Raising a lower bound with cutting planes, one fixed square at a time: 4 electrons in 4 orbitals of CrO₄²⁻ with its Cr–O5 bond stretched to 2.90 Å

CrO₄²⁻, tetrahedral at the metal, with its Cr–O5 bond stretched from 1.65 to 2.90 Å. We keep 4 electrons in 4 delocalized RHF/def2-SVP orbitals, named by their main parts, and freeze the other 54. Filled in the mean field: 1 = d(Cr) − p(O4), 2 = d(Cr) + p(O4). Empty: 3 = py(O5), 4 = d′(Cr).

Let a_p and b_p remove an up and a down electron from orbital p, and E_pq = a_p†a_q + b_p†b_q. Then H = Σ h_pq E_pq + ½ Σ (pq|rs) (E_pq E_rs − δ_qr E_ps) is defined by these rounded integrals, with h_pq = h_qp and (pq|rs) = (qp|rs) = (rs|pq). Any others are set to zero. That can drop small repulsion integrals. With that and the rounding, this H is only a model of the active space. Energies are in millihartree.
h11 = −1388, h22 = −1209, h33 = −529, h44 = −1263, h12 = 9, h13 = −152, h14 = 34, h23 = −177, h24 = −69, h34 = 23
(11|11) = 544, (11|22) = 431, (11|33) = 254, (11|44) = 549, (22|22) = 465, (22|33) = 240, (22|44) = 407, (33|33) = 623, (33|44) = 239, (44|44) = 633
(12|12) = 128, (13|13) = 52, (14|14) = 29, (23|23) = 52, (24|24) = 51, (34|34) = 4
(11|12) = 56, (11|13) = 91, (11|14) = −21, (11|23) = 78, (11|24) = 31, (11|34) = −8, (22|12) = −65, (22|13) = 24, (22|14) = 28, (22|23) = 65, (22|24) = −33, (22|34) = −13, (33|12) = 56, (33|13) = −63, (33|14) = −9, (33|23) = −102, (33|24) = 16, (44|12) = 88, (44|13) = 107, (44|14) = −37, (44|23) = 81, (44|24) = 67
(12|13) = 43, (12|14) = −40, (12|23) = −13, (12|24) = 70, (12|34) = 11, (13|14) = −17, (13|23) = 38, (13|24) = 27, (13|34) = 2, (14|23) = 4, (14|24) = −20, (23|24) = −3, (23|34) = −3, (24|34) = 9

E₀ is the lowest energy of this finite-basis H for 4 electrons with total spin 0. ⟨H⟩ is linear in the moments γ_pq = ⟨E_pq⟩ and Γ(pq|rs) = ⟨E_pq E_rs⟩ − δ_qr γ_ps, the spin-free one- and two-electron reduced density matrices (RDMs). As H is real, we can take the state to be real, with γ_pq = γ_qp and Γ(pq|rs) = Γ(rs|pq) = Γ(qp|sr). Minimizing ⟨H⟩ over all values of the moments that meet a chosen set of necessary conditions is a semidefinite program, and gives a lower bound (the variational 2-RDM method, or bootstrap).

Our operators are the excitations E_pq, the triplet excitations M_pq = √6 b_p†a_q, the singlet pairs S_pq = b_q a_p + b_p a_q, the triplet pairs T_pq = √6 a_q a_p, the hole pairs S† and T†, and c_p = √2 a_p and c†. The square roots only clear fractions. Averaging a state over all directions of its spin leaves γ and Γ unchanged, so we always do so, for trial states too. Then γ and Γ determine the averages of our operators' products, through ⟨a_p†a_q⟩ = γ_pq/2, ⟨a_p†b_r†b_s a_q⟩ = [2Γ(pq|rs) + Γ(ps|rq)]/6 and ⟨a_p†a_r†a_s a_q⟩ = [Γ(pq|rs) − Γ(ps|rq)]/6, and the same with a and b exchanged.

The N-representability conditions that we impose are:
- Sum rules, two for the number of electrons and one for the total spin: Σ γ_pp = 4, Σ_r Γ(pq|rr) = 3γ_pq and Σ_r Γ(pr|rq) = 0.
- The square O†O has ⟨O†O⟩ ≥ 0 for every real combination O of the operators in a chosen basis, so that their moment matrix ⟨A†B⟩ is positive semidefinite. It has a block for each type of operator, and the constant 1 counts as type E. Complete blocks give the P (S, T), Q (S†, T†) and G (E, M) conditions.

For a cubic operator O, the three-body terms cancel in the anticommutator {O†, O} = O†O + OO†, which we take as its square. So ⟨{O†, O}⟩ ≥ 0 is one more condition on the same moments (Erdahl). Cubic operators in the basis get blocks of their own, with entries ⟨{A†, B}⟩. The blocks Ec and Ma hold the products E_pq c_r (spin 1/2) and M_pq a_r (spin 3/2), and if complete they give the T2 condition. Sc and Ta hold S_pq c_r (spin 1/2) and T_pq a_r (spin 3/2), and give T1. Not all are independent, as S_pq c_r + S_qr c_p + S_rp c_q = 0.

This H is small enough to diagonalize, so we do that first. To make a trial state, we take the main kets of the exact lowest state, and optimize and round their amplitudes. This trial state, which we don't normalize, gives an upper bound. In its kets, pq creates the singlet pair a_p†b_q† + a_q†b_p†, and pp creates a_p†b_p†.
ψ = 500|11 22⟩ − 74|11 23⟩ + 63|11 24⟩ − 62|13 22⟩ − 58|11 33⟩ − 51|13 24⟩ + 42|12 33⟩ − 39|11 44⟩ − 38|22 33⟩ − 33|22 44⟩ − 29|11 34⟩ + 28|22 34⟩ − 22|24 33⟩ + 20|13 44⟩ + 17|14 33⟩ + 16|33 44⟩ − 14|14 22⟩ + 14|23 44⟩ − 13|12 44⟩ + 10|12 34⟩
Its energy is U ≈ −2753.427, and its correlation energy, counted from its first ket, is 36. The orbitals hold 1.88, 1.83, 0.18 and 0.11 electrons. By the gap we mean U minus the lower bound, and by a gain or loss a rise or fall of the lower bound. We also use E₀ to judge our progress and decide when to stop.

We start with every linear and quadratic operator in the basis. The bound is then −2760.07.

Instead of enlarging the basis, we now add cutting planes: single conditions ⟨{O†, O}⟩ ≥ 0, in which O has up to 6 terms with fixed coefficients. The most violated cut on a few operators is the lowest eigenvector of their moment matrix at the minimizer. We also try 1 − θ times that matrix plus θ times the trial state's, which favours an O that nearly annihilates ψ. The eigenvectors are scaled and rounded to integers.

If the square averages to −v at the minimizer and to s in ψ, then moving the minimizer a fraction v/(v + s) of the way to ψ satisfies the cut. So its gain has the ceiling gap × v/(v + s). At each step we search the cubic operators for small sets that give a violated cut, and shortlist up to ten by cheap estimates that use ψ. We make their cuts for θ = 0, 0.5, 0.8 and 0.95, and discard any that the minimizer satisfies. We try the rest by solving again, and keep the best. Those that we show or work through are picked afterwards: the winner, and a random sample that favours cuts from the same set. Choices are made before rounding, and ties or very near ties are broken arbitrarily. Gains, losses and computed bounds follow from the rounded gaps, so a very small gain or loss shows as zero. Moments, matrix entries, weights and other diagnostics are each rounded from unrounded values, so they can disagree in the last digits, or show as zero when small. Numbers are computed in floating point unless they are called proved. Proved bounds are rounded outwards, and the windows between them come from the printed numbers, as do percentages. By the minimizer we mean the optimal moments, taken near their analytic centre if they aren't unique.

The dual solution is a certificate: it writes ⟨H⟩ as the bound plus nonnegative terms, such as weighted squares. A term's slack is its value in ψ, so the slacks add up to the gap and show where the bound, or ψ, falls short. In a tight certificate, an operator's square can therefore have a large weight only if the operator nearly annihilates ψ. A certificate's split into squares isn't unique, so squares that we quote in different places can come from different splits.

Step 1. The gap is 6.64. We try 24 cuts, and show 5.
Slack in each block or other part of the certificate, leaving out any that rounds to zero: E 3.2, M 1.8, S 0.6, S† 0.9, T† 0.1.
Terms with most slack, taking at most one from each block: the square of E33 + 0.84 E22 − 0.77 E13 − 2.06 + … with weight 81 has 2.3; the square of M34 + 0.84 M12 + 0.82 M33 + 0.46 M13 + … with weight 8.5 has 1.0; the square of S12† − 0.85 S22† − 0.47 S11† + 0.41 S24† + … with weight 67 has 0.7.
The minimizer has Γ(33|44) = 0.15 (0.07 in ψ). For A = M32a4, B = M33a4 and C = M42a4,
⟨{A†, A}⟩ = 3γ33 − 2Γ(22|33) + Γ(22|44) − Γ(23|32) − Γ(24|42) − 2Γ(33|44) − Γ(34|43) = 0.06
⟨{A†, B}⟩ = −3Γ(23|33) + Γ(23|44) − Γ(24|43) = −0.21, ⟨{B†, B}⟩ = 3γ33 − 3Γ(33|33) − Γ(33|44) − 2Γ(34|43) = 0.31
⟨{A†, C}⟩ = 3γ34 − 2Γ(22|34) − Γ(23|42) − 3Γ(34|44) = 0.067, ⟨{B†, C}⟩ = −2Γ(23|34) − Γ(24|33) = −0.06, ⟨{C†, C}⟩ = 3γ44 − Γ(22|44) − 2Γ(24|42) − 3Γ(44|44) = 0.04
In ψ, these entries are 0.134; −0.1796, 0.295; 0.0616, −0.066, 0.045.
θ | O | ⟨{O†, O}⟩ | in ψ | ceiling | gain
0 | 2A + B − C | −0.40 | 0.043 | 6.0 | 1.00
0.95 | 4A − 3C + 2B | −1.7 | 0.17 | 6.0 | 0.76
0.5 | 6 M32a4 − 4 M21a3 + 4 M31a4 − 3 M11a4 + 3 M32a3 − M23a4 | −8.1 | 1.4 | 5.7 | 1.25
0.8 | 11 M21a3 − 8 M21a4 + 2 M22a4 + M23a4 − M31a2 | −9.1 | 2.2 | 5.3 | 0.38
0 | 2 M32a4 + M33a4 | −0.28 | 0.11 | 4.8 | 0.59
We keep the square of 6 M32a4 − 4 M21a3 + 4 M31a4 − 3 M11a4 + 3 M32a3 − M23a4. To see why M32a4 and M23a4 go together, note that (M32a4)†|11 33⟩ = −(M23a4)†|11 22⟩. These kets have amplitudes −58 and 500 in ψ, so they cancel in the adjoint of M32a4 − 0.12 M23a4. Its square averages to 0.065 in ψ, against 0.13 for M32a4 alone.

Step 2. The gap is 5.39. We try 18 cuts, and show 7.
The minimizer has γ11 = 1.848 (1.878 in ψ) and Γ(13|31) = 0.013 (−0.009 in ψ; coefficient 52 in ⟨H⟩, counting every term with this moment). For A = M11a3 and B = M31a2,
⟨{A†, A}⟩ = 3γ11 − 3Γ(11|11) − Γ(11|33) − 2Γ(13|31) = 0.0149
⟨{A†, B}⟩ = −3Γ(13|23) = 0.5115, ⟨{B†, B}⟩ = 3γ33 + Γ(11|22) − 2Γ(11|33) − Γ(12|21) − Γ(13|31) − 2Γ(22|33) − Γ(23|32) = 4.99
In ψ, these entries are 0.051; 0.44, 4.98.
θ | O | ⟨{O†, O}⟩ | in ψ | ceiling | gain
0 | 9A − B | −3.0 | 1.2 | 3.9 | 0.19
0.8 | 10A − B | −3.8 | 1.3 | 4.0 | 0.20
0 | 5 M21a4 + 5 M22a3 + 5 M22a4 + 3 M21a2 − 2 M23a4 | −4.8 | 2.0 | 3.8 | 0.45
0.8 | 8 M31a4 + 8 M33a4 − 7 M31a3 + 6 M32a4 + 3 M21a2 − 2 M31a2 | −15 | 1.9 | 4.8 | 1.27
0 | 7 M31a4 + 5 M21a3 + 5 M33a4 − 4 M42a3 − M31a2 | −7.4 | 0.75 | 4.9 | 0.93
0.8 | 7 M31a4 + 3 M32a3 + 3 M33a4 − M31a2 | −3.4 | 0.36 | 4.9 | 0.81
0.95 | 10 S22c4 + 9 S23c1 + 9 S33c2 − 6 S44c1 + 2 S33c4 | −22 | 4.4 | 4.5 | 0.69
We keep the square of 8 M31a4 + 8 M33a4 − 7 M31a3 + 6 M32a4 + 3 M21a2 − 2 M31a2. Note that M31a3|11 23⟩ = M31a2|11 22⟩. These kets have amplitudes −74 and 500 in ψ, so they cancel in M31a3 + 0.15 M31a2. Its square averages to 0.028 in ψ, against 0.15 for M31a3 alone.

Step 3. The gap is 4.12. We try 20 cuts, and show 4.
Slack by part: E 1.31, M 0.82, S 0.57, S† 0.61, T 0.13, T† 0.13, cuts 0.55.
Terms with most slack: the square of E33 − 0.96 E24 − 0.88 E13 − 1.76 + … with weight 53 has 0.6; the square of M34 + 0.87 M12 − 0.87 M24 + 0.62 M22 + … with weight 4.3 has 0.6.
The minimizer has γ44 = 0.136 (0.113 in ψ) and Γ(34|43) = −0.042 (−0.009 in ψ; coefficient 4 in ⟨H⟩). For A = S14c3, B = S22c3 and C = S34c1,
⟨{A†, A}⟩ = 4 − 2γ11 − 2γ33 − 2γ44 + Γ(11|33) + 2Γ(11|44) + 2Γ(14|41) + Γ(33|44) = 0.056
⟨{A†, B}⟩ = 4Γ(12|42) = −0.114, ⟨{B†, B}⟩ = 8 − 8γ22 − 4γ33 + 4Γ(22|22) + 4Γ(22|33) = 0.19
⟨{A†, C}⟩ = −2 + γ11 + γ33 + γ44 − Γ(11|44) + Γ(13|31) − Γ(14|41) − Γ(33|44) − Γ(34|43) = 0.067, ⟨{B†, C}⟩ = −2Γ(12|42) = 0.057, ⟨{C†, C}⟩ = 4 − 2γ11 − 2γ33 − 2γ44 + Γ(11|33) + Γ(11|44) + 2Γ(33|44) + 2Γ(34|43) = 0.10
In ψ, these entries are 0.0727; −0.0924, 0.23; 0.03804, 0.0462, 0.1387.
θ | O | ⟨{O†, O}⟩ | in ψ | ceiling | gain
0 | 2A + B − C | −0.32 | 0.045 | 3.6 | 0.32
0.8 | 4 M42a4 − 2 M21a4 + M21a3 | −0.91 | 0.15 | 3.5 | 0.36
0.8 | 14 S33c1 − 10 S44c1 + 9 S33c2 − 6 S11c4 + S44c3 | −29 | 3.8 | 3.6 | 0.59
0.5 | 9 S22c3 + 7 S22c4 − 4 S24c3 + S22c1 | −12 | 1.0 | 3.8 | 0.49
We keep the square of 14 S33c1 − 10 S44c1 + 9 S33c2 − 6 S11c4 + S44c3.

Step 4. The gap is 3.53. We try 20 cuts, and show 7.
The minimizer has γ11 = 1.864 (1.878 in ψ) and Γ(13|31) = 0.006 (−0.009 in ψ; coefficient 52 in ⟨H⟩). For A = M11a3, B = M21a3 and C = M42a3,
⟨{A†, A}⟩ = 3γ11 − 3Γ(11|11) − Γ(11|33) − 2Γ(13|31) = 0.012
⟨{A†, B}⟩ = 3γ12 − 3Γ(11|12) − 2Γ(12|33) − Γ(13|32) = 0.072, ⟨{B†, B}⟩ = 3γ22 − 2Γ(11|22) + Γ(11|33) − Γ(12|21) − Γ(13|31) − 2Γ(22|33) − Γ(23|32) = 0.12
⟨{A†, C}⟩ = −Γ(11|24) − 2Γ(12|41) = −0.004, ⟨{B†, C}⟩ = −3Γ(12|42) = 0.08, ⟨{C†, C}⟩ = 3γ44 + Γ(22|33) − 2Γ(22|44) − Γ(23|32) − Γ(24|42) − 2Γ(33|44) − Γ(34|43) = 0.17
In ψ, these entries are 0.051; 0.067, 0.128; −0.0015, 0.069, 0.178.
θ | O | ⟨{O†, O}⟩ | in ψ | ceiling | gain
0 | 3A − 2B + C | −0.45 | 0.060 | 3.1 | 0.29
0.95 | 7A − 5B + 2C | −2.5 | 0.30 | 3.2 | 0.26
0.8 | 11 M21a4 + 8 M43a4 − 4 M41a4 − 3 M11a2 − 3 M12a4 − 2 M23a4 | −12 | 1.9 | 3.0 | 0.55
0.5 | 6 M21a4 − 6 M42a4 − 3 M11a2 + 3 M43a4 − M23a4 | −5.2 | 0.54 | 3.2 | 0.37
0.8 | 6 M21a4 + 4 M43a4 − 3 M41a4 − 2 M11a4 − M23a4 | −3.2 | 0.76 | 2.85 | 0.46
0.8 | 14 S14c2 − 9 S44c1 + 8 S13c2 − 5 S11c4 − 3 S24c1 + 2 S11c2 | −22 | 1.9 | 3.2 | 0.28
0.5 | 9 S22c3 + 7 S22c4 − 4 S24c3 + S22c1 | −8.8 | 1.0 | 3.2 | 0.27
We keep the square of 11 M21a4 + 8 M43a4 − 4 M41a4 − 3 M11a2 − 3 M12a4 − 2 M23a4. Note that (M21a4)†|13 22⟩ = −(M23a4)†|11 22⟩. These kets have amplitudes −62 and 500 in ψ, so they cancel in the adjoint of M21a4 − 0.12 M23a4. Its square averages to 0.11 in ψ, against 0.17 for M21a4 alone.

Step 5. The gap is 2.978. We try 20 cuts, and show 5.
The minimizer has Γ(11|24) = 0.51 (0.44 in ψ; coefficient 62 in ⟨H⟩) and γ14 = −0.049 (−0.071 in ψ; coefficient 68 in ⟨H⟩). For A = M12a3, B = M11a4, C = M21a3, D = M42a3 and F = M13a4,
⟨{A†, A}⟩ = 3γ11 − 2Γ(11|22) − 2Γ(11|33) − Γ(12|21) − Γ(13|31) + Γ(22|33) − Γ(23|32) = 0.173
⟨{A†, B}⟩ = Γ(12|43) − Γ(13|42) = −0.0345, ⟨{B†, B}⟩ = 3γ11 − 3Γ(11|11) − Γ(11|44) − 2Γ(14|41) = 0.28
⟨{A†, C}⟩ = −3Γ(12|12) = −0.033, ⟨{B†, C}⟩ = −2Γ(12|34) − Γ(14|32) = 0.052, ⟨{C†, C}⟩ = 3γ22 − 2Γ(11|22) + Γ(11|33) − Γ(12|21) − Γ(13|31) − 2Γ(22|33) − Γ(23|32) = 0.11
⟨{A†, D}⟩ = 3γ14 − Γ(12|24) − Γ(13|34) − 2Γ(14|22) − 2Γ(14|33) = 0.114, ⟨{B†, D}⟩ = 0, ⟨{C†, D}⟩ = −3Γ(12|42) = 0.067, ⟨{D†, D}⟩ = 3γ44 + Γ(22|33) − 2Γ(22|44) − Γ(23|32) − Γ(24|42) − 2Γ(33|44) − Γ(34|43) = 0.18
⟨{A†, F}⟩ = 2Γ(11|24) + Γ(12|41) + Γ(23|34) − Γ(24|33) = 0.708, ⟨{B†, F}⟩ = −3Γ(11|13) + Γ(13|44) − Γ(14|43) = 0.69, ⟨{C†, F}⟩ = 3Γ(12|14) = 0.16, ⟨{D†, F}⟩ = 3Γ(14|24) = 0.19, ⟨{F†, F}⟩ = 3γ11 − 2Γ(11|33) − 2Γ(11|44) − Γ(13|31) − Γ(14|41) + Γ(33|44) − Γ(34|43) = 5.09
In ψ, these entries are 0.1765; −0.038, 0.266; −0.0364, 0.078, 0.128; 0.079, 0, 0.069, 0.18; 0.607, 0.65, 0.114, 0.186, 5.08.
θ | O | ⟨{O†, O}⟩ | in ψ | ceiling | gain
0 | 5A + 2B + 2C − 2D − F | −1.8 | 0.41 | 2.43 | 0.221
0.5 | 11A + 5B + 5C − 5D − 2F | −10 | 1.3 | 2.64 | 0.248
0 | 5 M12a3 − 4 M11a3 + 4 M21a3 + 3 M11a4 − 3 M42a3 − M13a4 | −4.6 | 0.37 | 2.76 | 0.600
0.95 | 16 M42a4 − 15 M21a4 + 10 M21a3 + 2 M22a4 + M23a4 | −16 | 1.7 | 2.69 | 0.126
0.5 | 6 S11c4 + 3 S12c3 − 3 S22c4 + 3 S44c1 − S11c2 | −4.3 | 0.46 | 2.69 | 0.306
We keep the square of 5 M12a3 − 4 M11a3 + 4 M21a3 + 3 M11a4 − 3 M42a3 − M13a4. Note that (M12a3)†|11 24⟩ = (M13a4)†|11 22⟩. These kets have amplitudes 63 and 500 in ψ, so they cancel in the adjoint of M12a3 − 0.13 M13a4. Its square averages to 0.10 in ψ, against 0.18 for M12a3 alone.

Step 6. The gap is 2.378. We try 23 cuts, and show 6.
The minimizer has Γ(13|32) = 0.139 (0.119 in ψ; coefficient 76 in ⟨H⟩) and Γ(13|34) = 0.031 (0.052 in ψ; coefficient 4 in ⟨H⟩). For A = M31a3, B = M11a2, C = M31a4 and D = M33a4,
⟨{A†, A}⟩ = 3γ33 − Γ(11|33) − 2Γ(13|31) − 3Γ(33|33) = 0.158
⟨{A†, B}⟩ = −Γ(12|33) − 2Γ(13|32) = −0.191, ⟨{B†, B}⟩ = 3γ11 − 3Γ(11|11) − Γ(11|22) − 2Γ(12|21) = 0.188
⟨{A†, C}⟩ = Γ(11|34) − Γ(13|41) − 3Γ(33|34) = −0.079, ⟨{B†, C}⟩ = −Γ(12|43) − 2Γ(13|42) = 0.027, ⟨{C†, C}⟩ = 3γ33 − 2Γ(11|33) + Γ(11|44) − Γ(13|31) − Γ(14|41) − 2Γ(33|44) − Γ(34|43) = 0.22
⟨{A†, D}⟩ = 2Γ(13|34) + Γ(14|33) = 0.012, ⟨{B†, D}⟩ = 0, ⟨{C†, D}⟩ = −3Γ(13|33) + Γ(13|44) − Γ(14|43) = −0.252, ⟨{D†, D}⟩ = 3γ33 − 3Γ(33|33) − Γ(33|44) − 2Γ(34|43) = 0.30
In ψ, these entries are 0.1464; −0.152, 0.194; −0.065, 0.008, 0.183; 0.060, 0, −0.210, 0.295.
θ | O | ⟨{O†, O}⟩ | in ψ | ceiling | gain
0 | 4A + 3B + 3C + 2D | −1.4 | 0.29 | 1.97 | 0.204
0.8 | 6A + 5B + 4C + 2D | −2.8 | 0.39 | 2.09 | 0.191
0.95 | 5A + 4B + 3C + D | −1.5 | 0.21 | 2.09 | 0.152
0 | 10 S44c1 − 8 S44c2 + 7 S23c1 + 2 S22c1 − S11c2 | −10 | 2.8 | 1.86 | 0.147
0 | 7 S23c4 + 4 S11c3 − 4 S13c2 + 2 S11c4 − S33c4 | −3.3 | 1.2 | 1.74 | 0.101
0 | 6 S14c3 + 6 S23c1 − 4 S34c2 + 3 S22c4 − 3 S34c1 + S22c1 | −4.7 | 0.55 | 2.13 | 0.129
We keep the square of 4 M31a3 + 3 M11a2 + 3 M31a4 + 2 M33a4.

Step 7. The gap is 2.174. We try 23 cuts, and show 7.
Slack by part: E 0.42, M 0.19, S 0.37, S† 0.13, T 0.05, T† 0.05, cuts 0.96.
Terms with most slack: the square of M31a4 + M33a4 − 0.88 M31a3 + 0.75 M32a4 + … with weight 13 has 0.39; the square of S33 − 0.66 S34 − 0.66 S13 − 0.59 S24 + … with weight 18 has 0.26; the square of E24 + 0.96 E13 − 0.72 E33 + 1.31 + … with weight 46 has 0.24.
The minimizer has Γ(33|44) = 0.095 (0.074 in ψ) and Γ(11|44) = 0.17 (0.13 in ψ). For A = M42a3, B = M41a3 and C = M23a4,
⟨{A†, A}⟩ = 3γ44 + Γ(22|33) − 2Γ(22|44) − Γ(23|32) − Γ(24|42) − 2Γ(33|44) − Γ(34|43) = 0.197
⟨{A†, B}⟩ = Γ(12|33) − 2Γ(12|44) − Γ(13|32) − Γ(14|42) = −0.2066, ⟨{B†, B}⟩ = 3γ44 + Γ(11|33) − 2Γ(11|44) − Γ(13|31) − Γ(14|41) − 2Γ(33|44) − Γ(34|43) = 0.2024
⟨{A†, C}⟩ = 3Γ(24|24) = −0.56, ⟨{B†, C}⟩ = 3Γ(14|24) = 0.178, ⟨{C†, C}⟩ = 3γ22 − 2Γ(22|33) − 2Γ(22|44) − Γ(23|32) − Γ(24|42) + Γ(33|44) − Γ(34|43) = 4.89
In ψ, these entries are 0.178; −0.192, 0.235; −0.44, 0.19, 4.98.
θ | O | ⟨{O†, O}⟩ | in ψ | ceiling | gain
0 | 10A + 8B + C | −3.9 | 1.3 | 1.63 | 0.070
0.5 | 12A + 10B + C | −6.0 | 1.3 | 1.79 | 0.073
0.8 | 14A + 11B + C | −7.4 | 1.0 | 1.92 | 0.067
0.95 | 15A + 12B + C | −8.5 | 1.1 | 1.92 | 0.065
0.8 | 10 M31a3 + 9 M32a3 + 7 M31a4 + 5 M43a4 − 4 M21a2 − M23a4 | −5.8 | 0.85 | 1.90 | 0.072
0 | 4 S22c3 − 4 S34c1 + 3 S12c4 − 3 S24c1 + 2 S11c4 + S22c1 | −1.9 | 0.72 | 1.58 | 0.142
0 | 3 S23c4 − 2 S13c4 + 2 S22c3 + 2 S33c2 | −0.51 | 0.085 | 1.86 | 0.079
We keep the square of 4 S22c3 − 4 S34c1 + 3 S12c4 − 3 S24c1 + 2 S11c4 + S22c1. Note that S22c3|13 22⟩ = S22c1|11 22⟩. These kets have amplitudes −62 and 500 in ψ, so they cancel in S22c3 + 0.12 S22c1. Its square averages to 0.14 in ψ, against 0.23 for S22c3 alone.

Step 8. The gap is 2.032. We try 22 cuts, and show 7.
The minimizer has Γ(11|33) = 0.210 (0.222 in ψ) and γ34 = −0.020 (−0.006 in ψ; coefficient 46 in ⟨H⟩). For A = S33c1, B = S23c1, C = S34c1 and D = S13c2,
⟨{A†, A}⟩ = 8 − 4γ11 − 8γ33 + 4Γ(11|33) + 4Γ(33|33) = 0.1574
⟨{A†, B}⟩ = −4γ23 + 2Γ(11|23) + 4Γ(23|33) = 0.18265, ⟨{B†, B}⟩ = 4 − 2γ11 − 2γ22 − 2γ33 + Γ(11|22) + Γ(11|33) + 2Γ(22|33) + 2Γ(23|32) = 0.196
⟨{A†, C}⟩ = −4γ34 + 2Γ(11|34) + 4Γ(33|34) = 0.1204, ⟨{B†, C}⟩ = −2γ24 + Γ(11|24) + 2Γ(23|34) + 2Γ(24|33) = 0.0773, ⟨{C†, C}⟩ = 4 − 2γ11 − 2γ33 − 2γ44 + Γ(11|33) + Γ(11|44) + 2Γ(33|44) + 2Γ(34|43) = 0.1436
⟨{A†, D}⟩ = 2γ23 + 2Γ(12|31) − 2Γ(23|33) = −0.1797, ⟨{B†, D}⟩ = −2 + γ11 + γ22 + γ33 − Γ(11|33) + Γ(12|21) − Γ(13|31) − Γ(22|33) − Γ(23|32) = −0.1664, ⟨{C†, D}⟩ = γ24 + Γ(12|41) − Γ(23|34) − Γ(24|33) = −0.0317, ⟨{D†, D}⟩ = 4 − 2γ11 − 2γ22 − 2γ33 + Γ(11|22) + 2Γ(11|33) + 2Γ(13|31) + Γ(22|33) = 0.318
In ψ, these entries are 0.1788; 0.1776, 0.21; 0.103, 0.088, 0.139; −0.1816, −0.176, −0.043, 0.323.
θ | O | ⟨{O†, O}⟩ | in ψ | ceiling | gain
0 | 4A − 2B − 2C + D | −0.68 | 0.22 | 1.54 | 0.125
0.8 | 7A − 3B − 3C + 2D | −2.0 | 0.54 | 1.60 | 0.132
0.95 | 8A − 4B − 3C + 2D | −2.5 | 0.67 | 1.60 | 0.137
0.8 | 5 M32a4 + 3 M33a4 + M21a2 | −0.53 | 0.26 | 1.36 | 0.064
0.95 | 24 S33c1 + 16 S13c2 − 15 S24c3 − 3 S22c4 + 3 S44c2 − 2 S44c3 | −31 | 3.6 | 1.82 | 0.082
0 | 13 S33c1 + 7 S13c2 − 6 S24c3 − 4 S34c1 − S44c3 | −8.1 | 1.6 | 1.70 | 0.098
0.5 | 12 S22c4 + 8 S22c3 + 7 S23c4 − 3 S44c2 + S22c1 | −8.0 | 0.55 | 1.90 | 0.056
We keep the square of 8 S33c1 − 4 S23c1 − 3 S34c1 + 2 S13c2.

Step 9. The gap is 1.895. We try 25 cuts, and show 7.
The minimizer has γ44 = 0.123 (0.113 in ψ). For A = S44c1, B = S44c2 and C = S22c1,
⟨{A†, A}⟩ = 8 − 4γ11 − 8γ44 + 4Γ(11|44) + 4Γ(44|44) = 0.229
⟨{A†, B}⟩ = −4γ12 + 4Γ(12|44) = 0.2648, ⟨{B†, B}⟩ = 8 − 4γ22 − 8γ44 + 4Γ(22|44) + 4Γ(44|44) = 0.298
⟨{A†, C}⟩ = 4Γ(24|24) = −0.647, ⟨{B†, C}⟩ = −4Γ(14|24) = −0.268, ⟨{C†, C}⟩ = 8 − 4γ11 − 8γ22 + 4Γ(11|22) + 4Γ(22|22) = 6.63
In ψ, these entries are 0.23796; 0.25603, 0.3139; −0.588, −0.248, 6.64.
θ | O | ⟨{O†, O}⟩ | in ψ | ceiling | gain
0 | 13A − 10B + C | −5.2 | 1.3 | 1.52 | 0.043
0.5 | 14A − 11B + C | −6.2 | 1.4 | 1.55 | 0.045
0.8 | 15A − 12B + C | −7.2 | 1.5 | 1.57 | 0.045
0.95 | 16A − 12B + C | −7.8 | 1.6 | 1.57 | 0.041
0.95 | 7 M42a4 − 6 M22a4 + 2 M33a4 − 2 M43a4 + M23a4 | −1.7 | 0.56 | 1.43 | 0.030
0.95 | 7 S23c1 + 5 S14c3 − 5 S34c1 − 3 S12c3 − 2 S24c1 + S22c1 | −2.5 | 0.82 | 1.43 | 0.029
0.8 | 11 S14c3 − 8 S12c3 − 8 S24c3 + 7 S44c2 − 6 S33c2 − 2 S44c3 | −10 | 1.9 | 1.59 | 0.107
We keep the square of 11 S14c3 − 8 S12c3 − 8 S24c3 + 7 S44c2 − 6 S33c2 − 2 S44c3. Since S14c3 takes an electron from the nearly empty d′(Cr), and its adjoint puts an electron into the nearly full d(Cr) − p(O4), both nearly annihilate ψ, and its square averages to only 0.073 there.

Step 10. The gap is 1.788. We try 20 cuts, and show 8.
The minimizer has γ13 = −0.184 (−0.200 in ψ; coefficient −304 in ⟨H⟩) and γ24 = 0.220 (0.238 in ψ; coefficient −138 in ⟨H⟩). For A = S12c4, B = S13c2, C = S11c4, D = S13c4, F = S11c3 and G = S22c1,
⟨{A†, A}⟩ = 4 − 2γ11 − 2γ22 − 2γ44 + 2Γ(11|22) + Γ(11|44) + 2Γ(12|21) + Γ(22|44) = 0.136
⟨{A†, B}⟩ = γ34 − Γ(11|34) − Γ(13|41) + Γ(23|42) = 0.013, ⟨{B†, B}⟩ = 4 − 2γ11 − 2γ22 − 2γ33 + Γ(11|22) + 2Γ(11|33) + 2Γ(13|31) + Γ(22|33) = 0.294
⟨{A†, C}⟩ = −4γ12 + 4Γ(11|12) + 2Γ(12|44) = 0.028, ⟨{B†, C}⟩ = 2Γ(13|42) = 0.050, ⟨{C†, C}⟩ = 8 − 8γ11 − 4γ44 + 4Γ(11|11) + 4Γ(11|44) = 0.207
⟨{A†, D}⟩ = −2γ23 + 2Γ(11|23) + 2Γ(12|31) + Γ(23|44) = −0.121, ⟨{B†, D}⟩ = −2γ24 + Γ(11|24) + Γ(24|33) = 0.020, ⟨{C†, D}⟩ = −4γ13 + 4Γ(11|13) + 2Γ(13|44) = −0.199, ⟨{D†, D}⟩ = 4 − 2γ11 − 2γ33 − 2γ44 + 2Γ(11|33) + Γ(11|44) + 2Γ(13|31) + Γ(33|44) = 0.262
⟨{A†, F}⟩ = 2Γ(12|34) = −0.084, ⟨{B†, F}⟩ = 2γ12 − 2Γ(11|12) + 2Γ(13|32) = 0.223, ⟨{C†, F}⟩ = −4γ34 + 4Γ(11|34) = −0.010, ⟨{D†, F}⟩ = 2γ14 − 2Γ(11|14) + 2Γ(13|34) = 0.094, ⟨{F†, F}⟩ = 8 − 8γ11 − 4γ33 + 4Γ(11|11) + 4Γ(11|33) = 0.312
⟨{A†, G}⟩ = 2γ24 + 2Γ(12|41) − 2Γ(22|24) = −0.411, ⟨{B†, G}⟩ = 2γ23 − 2Γ(11|23) − 2Γ(12|31) − 2Γ(22|23) = 0.59, ⟨{C†, G}⟩ = −4Γ(12|42) = 0.08, ⟨{D†, G}⟩ = −2Γ(23|24) = 0.09, ⟨{F†, G}⟩ = −4Γ(12|32) = 0.11, ⟨{G†, G}⟩ = 8 − 4γ11 − 8γ22 + 4Γ(11|22) + 4Γ(22|22) = 6.71
In ψ, these entries are 0.148; 0.0067, 0.323; 0.0184, 0.020, 0.235; −0.1274, 0.022, −0.194, 0.287; −0.060, 0.247, −0.004, 0.087, 0.306; −0.467, 0.567, 0.09, 0.18, 0.13, 6.64.
θ | O | ⟨{O†, O}⟩ | in ψ | ceiling | gain
0 | 9A − 7B + 6C + 6D + 5F + G | −5.7 | 1.3 | 1.46 | 0.072
0.5 | 10A − 7B + 6D + 5F + 5C + G | −5.9 | 0.66 | 1.61 | 0.086
0.8 | 20A − 14B + 11F + 11D + 9C + 2G | −23 | 2.0 | 1.64 | 0.091
0.95 | 20A − 14B + 11F + 11D + 8C + 2G | −22 | 1.8 | 1.65 | 0.091
0.8 | 12 M42a3 + 9 M41a3 + 5 M42a4 − 4 M22a4 + M23a4 | −4.5 | 0.44 | 1.63 | 0.081
0.5 | 10 S33c2 − 9 S13c4 + 7 S22c3 + 6 S14c3 − 4 S11c4 + 2 S33c4 | −10 | 0.3 | 1.74 | 0.111
0 | 6 S13c4 − 5 S33c2 + 3 S11c4 − 3 S22c3 − S33c4 | −2.3 | 0.31 | 1.58 | 0.087
0.8 | 10 S33c2 − 9 S13c4 + 5 S22c3 + 2 S33c4 | −3.6 | 2.5 | 1.06 | 0.045
We keep the square of 10 S33c2 − 9 S13c4 + 7 S22c3 + 6 S14c3 − 4 S11c4 + 2 S33c4.

Step 11. The gap is 1.677. We try 21 cuts, and show 9.
The minimizer has Γ(12|34) = −0.041 (−0.030 in ψ; coefficient 22 in ⟨H⟩) and Γ(11|33) = 0.218 (0.222 in ψ). For A = S11c3, B = S12c3, C = S24c1, D = S44c1 and F = S11c2,
⟨{A†, A}⟩ = 8 − 8γ11 − 4γ33 + 4Γ(11|11) + 4Γ(11|33) = 0.309
⟨{A†, B}⟩ = −4γ12 + 4Γ(11|12) + 2Γ(12|33) = −0.1924, ⟨{B†, B}⟩ = 4 − 2γ11 − 2γ22 − 2γ33 + 2Γ(11|22) + Γ(11|33) + 2Γ(12|21) + Γ(22|33) = 0.1704
⟨{A†, C}⟩ = −2Γ(12|34) − 2Γ(14|32) = 0.1168, ⟨{B†, C}⟩ = γ34 + Γ(13|41) − Γ(22|34) − Γ(23|42) = 0.0193, ⟨{C†, C}⟩ = 4 − 2γ11 − 2γ22 − 2γ44 + Γ(11|22) + Γ(11|44) + 2Γ(22|44) + 2Γ(24|42) = 0.295
⟨{A†, D}⟩ = −4Γ(14|34) = −0.0255, ⟨{B†, D}⟩ = −2Γ(24|34) = −0.029, ⟨{C†, D}⟩ = −4γ24 + 2Γ(11|24) + 4Γ(24|44) = −0.215, ⟨{D†, D}⟩ = 8 − 4γ11 − 8γ44 + 4Γ(11|44) + 4Γ(44|44) = 0.21
⟨{A†, F}⟩ = −4γ23 + 4Γ(11|23) = −0.933, ⟨{B†, F}⟩ = 2γ13 − 2Γ(11|13) + 2Γ(12|23) = 0.374, ⟨{C†, F}⟩ = 2γ14 − 2Γ(11|14) − 2Γ(12|24) − 2Γ(14|22) = 0.239, ⟨{D†, F}⟩ = −4Γ(14|24) = −0.25, ⟨{F†, F}⟩ = 8 − 8γ11 − 4γ22 + 4Γ(11|11) + 4Γ(11|22) = 6.81
In ψ, these entries are 0.306; −0.1906, 0.1805; 0.0959, 0.0178, 0.295; −0.043, −0.023, −0.217, 0.238; −0.909, 0.40, 0.246, −0.25, 6.78.
θ | O | ⟨{O†, O}⟩ | in ψ | ceiling | gain
0 | 9A + 7B − 7C − 3D + F | −4.2 | 0.63 | 1.46 | 0.033
0.5 | 9A + 8B − 6C − 2D + F | −4.0 | 0.34 | 1.55 | 0.034
0.8 | 10A + 9B − 6C − 2D + F | −4.7 | 0.24 | 1.60 | 0.034
0.95 | 29A + 25B − 17C − 5D + 3F | −37 | 1.9 | 1.60 | 0.033
0.5 | 4 M11a4 − 4 M12a4 − 3 M21a3 + M12a3 + M21a2 | −0.82 | 0.086 | 1.52 | 0.048
0.8 | 7 M12a4 − 5 M11a4 − 3 M12a3 − 3 M22a3 + 2 M22a4 − M21a2 | −2.1 | 0.15 | 1.57 | 0.052
0 | 9 S11c3 + 9 S12c4 − 7 S13c2 + 6 S23c4 + 4 S11c4 + S22c1 | −5.7 | 1.7 | 1.29 | 0.067
0.95 | 7 S33c1 − 6 S23c1 + 2 S11c3 + 2 S22c3 − 2 S24c3 | −2.0 | 0.29 | 1.46 | 0.077
0.95 | 11 S23c1 − 11 S33c1 − 5 S22c3 − 3 S11c3 + 3 S24c3 − 2 S34c2 | −7.2 | 0.74 | 1.52 | 0.093
We keep the square of 11 S23c1 − 11 S33c1 − 5 S22c3 − 3 S11c3 + 3 S24c3 − 2 S34c2.

Steps 12 to 23, showing only what we keep:
step | gap | θ | O | ⟨{O†, O}⟩ | in ψ | ceiling | gain
12 | 1.584 | 0.8 | 14 S23c4 − 10 S34c2 − 7 S14c2 − 5 S13c4 − 2 S33c4 | −10 | 0.7 | 1.48 | 0.119
13 | 1.465 | 0 | 7 M31a4 + 3 M32a3 + 3 M33a4 − M31a2 | −1.5 | 0.36 | 1.18 | 0.070
14 | 1.395 | 0.8 | 22 S23c1 − 13 S34c1 + 12 S11c4 − 11 S24c1 + 4 S22c1 − 2 S11c2 | −20 | 3.3 | 1.20 | 0.054
15 | 1.341 | 0.5 | 10 M21a4 − 6 M21a3 − 5 M11a4 + 5 M12a4 + 4 M21a2 − M23a4 | −3.3 | 0.79 | 1.08 | 0.042
16 | 1.299 | 0.8 | 10 S33c1 + 7 S14c2 + 6 S13c2 − 6 S22c3 − 5 S22c4 − 3 S44c1 | −5.2 | 0.64 | 1.16 | 0.049
17 | 1.250 | 0.95 | 35 M22a4 + 30 M12a4 − 8 M11a4 − 5 M23a4 + 5 M32a3 − 3 M13a4 | −34 | 5.8 | 1.07 | 0.025
18 | 1.225 | 0.95 | 40 M32a4 + 20 M33a4 + 10 M32a3 + 9 M42a3 − 4 M41a4 − M41a2 | −22 | 2.3 | 1.11 | 0.100
19 | 1.125 | 0.5 | 11 M31a3 + 8 M42a4 − 7 M31a4 − 5 M12a3 − 3 M33a4 + 2 M31a2 | −4.0 | 0.40 | 1.02 | 0.043
20 | 1.082 | 0.8 | 16 S14c3 + 11 S22c3 + 4 S22c4 + 3 S44c2 + S22c1 + S33c4 | −9.0 | 2.6 | 0.84 | 0.015
21 | 1.067 | 0.5 | 25 S12c4 + 17 S22c3 − 15 S34c1 + 9 S11c4 + 3 S22c1 + S33c4 | −16 | 2.9 | 0.90 | 0.065
22 | 1.002 | 0.5 | 8 M21a2 + 8 M22a4 − 6 M11a2 − 6 M42a3 + 2 M41a2 − M23a4 | −3.9 | 2.1 | 0.65 | 0.050
23 | 0.952 | 0.95 | 28 M31a4 + 18 M32a3 + 11 M33a4 + 9 M12a3 − 5 M42a3 − 4 M31a2 | −11 | 1.1 | 0.87 | 0.064

With 23 cuts, the bound is −2754.315 and the gap is 0.888. We stop here to keep the program small. These are the cuts' weights in the final certificate, and what each is now worth:
step | gain when added | weight now | loss if removed now
1 | 1.25 | 0 | 0.000
2 | 1.27 | 0.059 | 0.396
3 | 0.59 | 0 | 0.000
4 | 0.55 | 0 | 0.000
5 | 0.600 | 0.10 | 0.086
6 | 0.204 | 0 | 0.000
7 | 0.142 | 0 | 0.000
8 | 0.137 | 0 | 0.000
9 | 0.107 | 0.042 | 0.222
10 | 0.111 | 0.059 | 0.309
11 | 0.093 | 0.025 | 0.080
12 | 0.119 | 0.019 | 0.073
13 | 0.070 | 0.040 | 0.003
14 | 0.054 | 0.0084 | 0.139
15 | 0.042 | 0.044 | 0.118
16 | 0.049 | 0 | 0.000
17 | 0.025 | 0.0037 | 0.150
18 | 0.100 | 0.010 | 0.169
19 | 0.043 | 0.0073 | 0.005
20 | 0.015 | 0.0034 | 0.007
21 | 0.065 | 0.011 | 0.154
22 | 0.050 | 0.025 | 0.072
23 | 0.064 | 0.010 | 0.064
Putting the cuts' terms into the basis instead (46 more operators), so that the solver can choose the coefficients, leaves a gap of 0.181.

Completing every cubic block would leave a gap of 0.008.

The sum-of-squares certificate for the conditions that we chose, rounded to rational numbers and verified in exact arithmetic, proves E₀ ≥ −2754.316.

With the trial state, we have proved −2754.316 ≤ E₀ ≤ −2753.426, a window of 0.890, or 2.5% of ψ's correlation energy. Our earlier diagonalization gave E₀ ≈ −2753.435, so the lower bound is off by 0.881 and the upper by 0.009.